Lehmann's bounds on two ¹A′ levels of LiHeH⁴⁺ (isosceles triangle with apex angle 150°, R = 1.25 bohr)

Two electrons move in the continuum around fixed nuclei: Li and H are each a distance R from He, at an angle of 150°, where R = 1.25. In atomic units Ĥ = h₁ + h₂ + 1/r₁₂, with h = −∇²/2 − 3/r_Li − 2/r_He − 1/r_H. Energies omit the nuclear repulsion, 2/1.25 + 6/1.25 + 3/2.415 ≈ 7.642. The point group is Cs, with Li at (0.81, 0, 0), He at (−0.43, −0.16, 0) and H at (−1.58, 0.32, 0). In the sector ¹A′ (totally symmetric), the levels are E₀ ≤ E₁ ≤ …, with each multiplet counted once. Enclose the lowest few together.

Energy bounds are rounded outwards (lower ones and ρ down, upper ones up), and certified gaps are rounded up. The height above E₀ and its percentage come from the printed bounds.

The states of h below −1.44 are counted by the eigenvalues above 1 of its Birman–Schwinger kernel. Expanding that in 1518 Sturmians, with a bound on the rest, shows that eigenvalue number 14 is at most 0.972, so there are only 13: 9×a′ + 4×a″. Gaussian orbitals |i⟩ approximate those, and 5×a′ + 2×a″ more allow for correlation. Bounds on their residuals prove h ≥ Σ eᵢ|i⟩⟨i| − 1.44(1 − P), where P projects on all 20. These are the main ones used below, with their radius about the centre of charge, their mean inverse distance from each kind of centre (which shows where they sit) and their e:

orbital | √⟨r²⟩ | ⟨1/r_Li⟩ | ⟨1/r_He⟩ | ⟨1/r_H⟩ | e
1a′ | 0.915 | 2.82 | 0.96 | 0.45 | −6.623
2a′ | 0.930 | 1.08 | 2.07 | 0.80 | −4.788
3a′ | 1.47 | 0.79 | 0.84 | 0.69 | −2.945
4a′ | 1.8 | 0.67 | 0.83 | 1.06 | −2.657
5a′ | 2.0 | 0.85 | 0.57 | 0.46 | −2.353
6a′ | 2.0 | 0.70 | 0.73 | 0.53 | −2.034

Without repulsion a configuration has its bare energy, the sum of its e. A state with an electron outside P is only known to lie above −6.623 − 1.44 = −8.063, a ceiling on every bound from these orbitals. Bazley's projection restores part of the repulsion: by Cauchy–Schwarz, 1/r₁₂ is at least the operator that is (Q r₁₂ Q)⁻¹ on a set Q of configurations and 0 elsewhere, so that replacement lowers every level.

Alone in Q, a configuration is lifted by 1/⟨r₁₂⟩, which is less than its true ⟨1/r₁₂⟩, while the others stay at their bare energies. The lowest few are:

sector | configuration | bare | ⟨r₁₂⟩ | bare + 1/⟨r₁₂⟩ | ⟨1/r₁₂⟩
¹A′ | (1a′)² | −6.623 − 6.623 = −13.246 | 0.7929 | −11.98 | 1.75
¹A′ | 1a′ 2a′ | −6.623 − 4.788 = −11.411 | 1.219 | −10.59 | 1.16
¹A′ | (2a′)² | −4.788 − 4.788 = −9.576 | 1.097 | −8.66 | 1.29
¹A′ | 1a′ 3a′ | −6.623 − 2.945 = −9.568 | 1.562 | −8.93 | 0.843
¹A′ | 1a′ 4a′ | −6.623 − 2.657 = −9.280 | 1.999 | −8.78 | 0.715
¹A′ | 1a′ 5a′ | −6.623 − 2.353 = −8.976 | 1.813 | −8.42 | 0.765
¹A′ | 1a′ 6a′ | −6.623 − 2.034 = −8.657 | 1.895 | −8.13 | 0.706

That projection supplies a ρ ≤ Eₙ. Take the lowest n Ritz functions ψ of K correlated Gaussians, with upper bounds λ and residuals r = (Ĥ − λ)ψ. If their matrix of (Ĥ − x)(Ĥ − ρ) has k negative eigenvalues, then at least k levels lie between x and ρ, so Eₙ₋ₖ > x. That is Lehmann's bound. Even with half its kinetic energy, h is certified to stay above −12.1. So with T the electrons' kinetic energy and any s > 0, Ĥ + c ≥ (T + s)/2 for c = 24.2 + s/2. Dividing the product by Ĥ + c gives a weighted bound, in which (ρ + c)μ takes the place of ‖r‖² when x is near λ, for a certified μ ≥ 2⟨r|(T + s)⁻¹|r⟩. For comparison, "one by one" estimates the gap from applying that to single functions from the top down, each taking as its ρ the better of the result for the level above and Bazley's bound on it.

¹A′ has 14·15/2 (a′⊗a′) + 6·7/2 (a″⊗a″) = 126 configurations. With Q made from the lowest orbitals:

orbitals | size of Q | E₀ ≥ | E₁ ≥ | E₂ ≥
1 | 1 | −11.985 | −11.411 | −9.576
2 | 3 | −11.948 | −10.503 | −9.568
3 | 6 | −11.945 | −10.498 | −9.280
4 | 7 | −11.942 | −10.498 | −9.280
6 | 16 | −11.912 | −10.461 | −8.934
9 | 31 | −11.907 | −10.455 | −8.925
13 | 55 | −11.905 | −10.454 | −8.912
16 | 88 | −11.841 | −10.403 | −8.899
20 | 126 | −11.810 | −10.382 | −8.879

Take n = 2, ρ = −8.879, s = 5 and c = 26.7. In brackets is each Ritz value's gap to its weighted lower bound, with both rounded outwards:

K | λ₀ | λ₁ | seconds
8 | −11.622 (1.002) | −10.149 (2.297) | 0.3
16 | −11.679 (0.281) | −10.235 (0.866) | 0.7
32 | −11.696 (0.058) | −10.269 (0.205) | 1.4
64 | −11.6994 (0.0083) | −10.276 (0.029) | 3.3
128 | −11.69997 (0.00094) | −10.2770 (0.0032) | 12
256 | −11.70002 (0.00011) | −10.27713 (0.00038) | 49

At K = 256, the certified gaps compare with the estimates from the matrix's diagonal alone:

level | ‖r‖²/(ρ − λ) | unweighted gap | μ(ρ + c)/(ρ − λ) | weighted gap | one by one
E₀ | 0.562/2.82102 ≈ 0.20 | 0.20 | 1.62×10⁻⁵·17.821/2.82102 ≈ 0.00010 | 0.00011 | 0.00019
E₁ | 0.622/1.39813 ≈ 0.44 | 0.45 | 2.95×10⁻⁵·17.821/1.39813 ≈ 0.00038 | 0.00038 | 0.00038

level | leading configurations (uncertified) | best enclosure | height above E₀
E₀ | (1a′)² 92%, 1a′ 2a′ 6% | [−11.70013, −11.70002] | —
E₁ | 1a′ 2a′ 89%, (1a′)² 6% | [−10.27751, −10.27713] | [1.42251, 1.42300] (±0.017%)